Bounds on the magnetization curve of the spin-1/2 Heisenberg antiferromagnet on the pendant-spin honeycomb lattice, J = (1, 1)

Spins 1/2 sit on the infinite honeycomb lattice with one extra site hanging from every site. Its 2D cell has four sites (A1, A2, B1, B2), and A2(−1,0) is A2 shifted by (−1,0) cells. Each cell's five bonds form two symmetry classes:
class 1, J₁ = 1: A1–A2, A1–A2(−1,0), A1–A2(0,−1) (making a connected net)
class 2, J₂ = 1: A1–B2, A2–B1 (to the pendant sites, making dimers)
H = Σ J Sᵢ·Sⱼ − h Σ Sᶻᵢ counts each bond once, with ħ = 1. Bound the ground-state energy per site e at every h ≥ 0, and the field h* at which all spins become polarized.

Decimal bounds and ranges are rounded outwards (lower ends down, upper ends up). Gaps come from the rounded bounds.

Let c₁, c₂ be the mean of ⟨S·S⟩ over each class, and m that of ⟨Sᶻ⟩, which by site letter is m = (1/2)m(A) + (1/2)m(B). Then e = (3/4)c₁ + (1/2)c₂ − hm. A piece with total spin T has Tᶻ ≤ T, so any rising line under its levels, plotted against T, is an operator inequality in Tᶻ. Averaged over the piece's symmetry copies, it holds for these means in any state. S₁, S₂, … are a piece's spins as listed, and a sum of spins shares its letter with its quantum number.

The bond A1–A2 has levels −3/4, 1/4 at T = 0, 1, so c₁ ≥ max[−3/4, 2m(A) − 3/4].
The bond A1–B2 likewise gives c₂ ≥ max[−3/4, m(A) + m(B) − 3/4].
(a) On the four-arm star {A1, A2, B2, A2(−1,0), A2(0,−1)}, K = S₂+S₃+S₄+S₅ and T = S₁+K give S₁·K = (1/2)T(T+1) − (1/2)K(K+1) − 3/8. Its lowest level for each T is −1, −3/2, 1 at T = 1/2, 3/2, 5/2, and Tᶻ averages to 4m(A) + m(B). So
  3c₁ + c₂ ≥ max[−3/2, 10m(A) + (5/2)m(B) − 21/4].
(b) On the three-arm star {A1, A2, A2(−1,0), A2(0,−1)}, K = S₂+S₃+S₄ and T = S₁+K give S₁·K = (1/2)T(T+1) − (1/2)K(K+1) − 3/8. Its lowest level for each T is −3/4, −5/4, 3/4 at T = 0, 1, 2, and Tᶻ averages to 4m(A). So
  3c₁ ≥ max[−5/4, 8m(A) − 13/4].

Minimizing e under these, with c₁ ≤ 1/4, c₂ ≤ 1/4, |m(A)| ≤ 1/2 and |m(B)| ≤ 1/2, gives a broken line:
h | optimal c₁, c₂ | optimal m(A), m(B) | e ≥
0 to 1/2 | −1/4, −3/4 | 1/4, −1/4 | −9/16
1/2 to 1 | −5/12, −1/4 | 1/6, 1/3 | −7/16 − (1/4)h
1 to 4 | −5/12, −1/12 | 1/6, 1/2 | −17/48 − (1/3)h
above 4 | 1/4, 1/4 | 1/2, 1/2 | 5/16 − (1/2)h
As e is concave in h, and its slope is at least −1/2, only the corners need proof, each by a positive combination of the inequalities:
  h = 0: e = (1/4)c₂ + (1/4)(3c₁ + c₂) ≥ −3/16 − 3/8 = −9/16
  h = 1/2: e = (1/4)(c₂ − m(A) − m(B)) + (1/4)(3c₁ + c₂) ≥ −3/16 − 3/8 = −9/16
  h = 1: e = (1/2)(c₂ − m(A) − m(B)) + (3/4)c₁ ≥ −3/8 − 5/16 = −11/16
  h = 4: e = (3/2)(−m(B)) + (3/4)(c₁ − 2m(A)) + (1/2)(c₂ − m(A) − m(B)) ≥ −3/4 − 9/16 − 3/8 = −27/16

Trial states give upper bounds. In the cone state the spins have azimuth 0° at A1, 180° at A2, 0° at B1, 180° at B2 in every cell, and one polar angle θ. So e ≤ −(5/16) sin²θ + (5/16) cos²θ − (1/2)h cos θ, which is least at cos θ = (2/5)h, up to 1.
State 1 has each class-2 bond at its lowest level with T = Tᶻ = 0: c₁ = 0, c₂ = −3/4 and m = 0, so e ≤ −3/8.
State 2 has A1 down and the rest up: c₁ = −1/4, c₂ = 0 and m = 1/4, so e ≤ −3/16 − (1/4)h.
State 3 has all spins up: c₁ = 1/4, c₂ = 1/4 and m = 1/2, so e ≤ 5/16 − (1/2)h.

The pieces are added one at a time below. Gaps are relative to 0.375, the size of the trial energy at h = 0. The last column is what the inequalities allow once e is at most the trial energy, before that is rounded.
h | e ≥ from bonds | with (a) | with (b) | e ≤ | gap | m over its saturated value
0 | −0.938 | −0.563 | −0.563 | −0.375 (state 1) | 50% | ≤ 0.63
1 | −0.938 | −0.724 | −0.688 | −0.437 (state 2) | 67% | ≤ 0.84
2 | −1.188 | −1.045 | −1.021 | −0.712 (cone) | 82% | 0.20 to 0.98
3 | −1.438 | −1.367 | −1.355 | −1.187 (state 3) | 45% | 0.50 to 1.00

Above h = 4 the lower bound equals the polarized state's energy, so h* ≤ 4. The cone is lower than that state up to h = 5/2. Small tilts εu, with u = 6, −6, 1, −1 on A1, A2, B1, B2, do better. As Σ(uᵢ − uⱼ)² is 432 and 98 by class, they change a cell's energy by ε²/2 times hΣSᵢuᵢ² − ΣJSᵢSⱼ(uᵢ − uⱼ)² = 37h − 265/2, which is negative for h < 265/74. So 3.581 ≤ h* ≤ 4.000.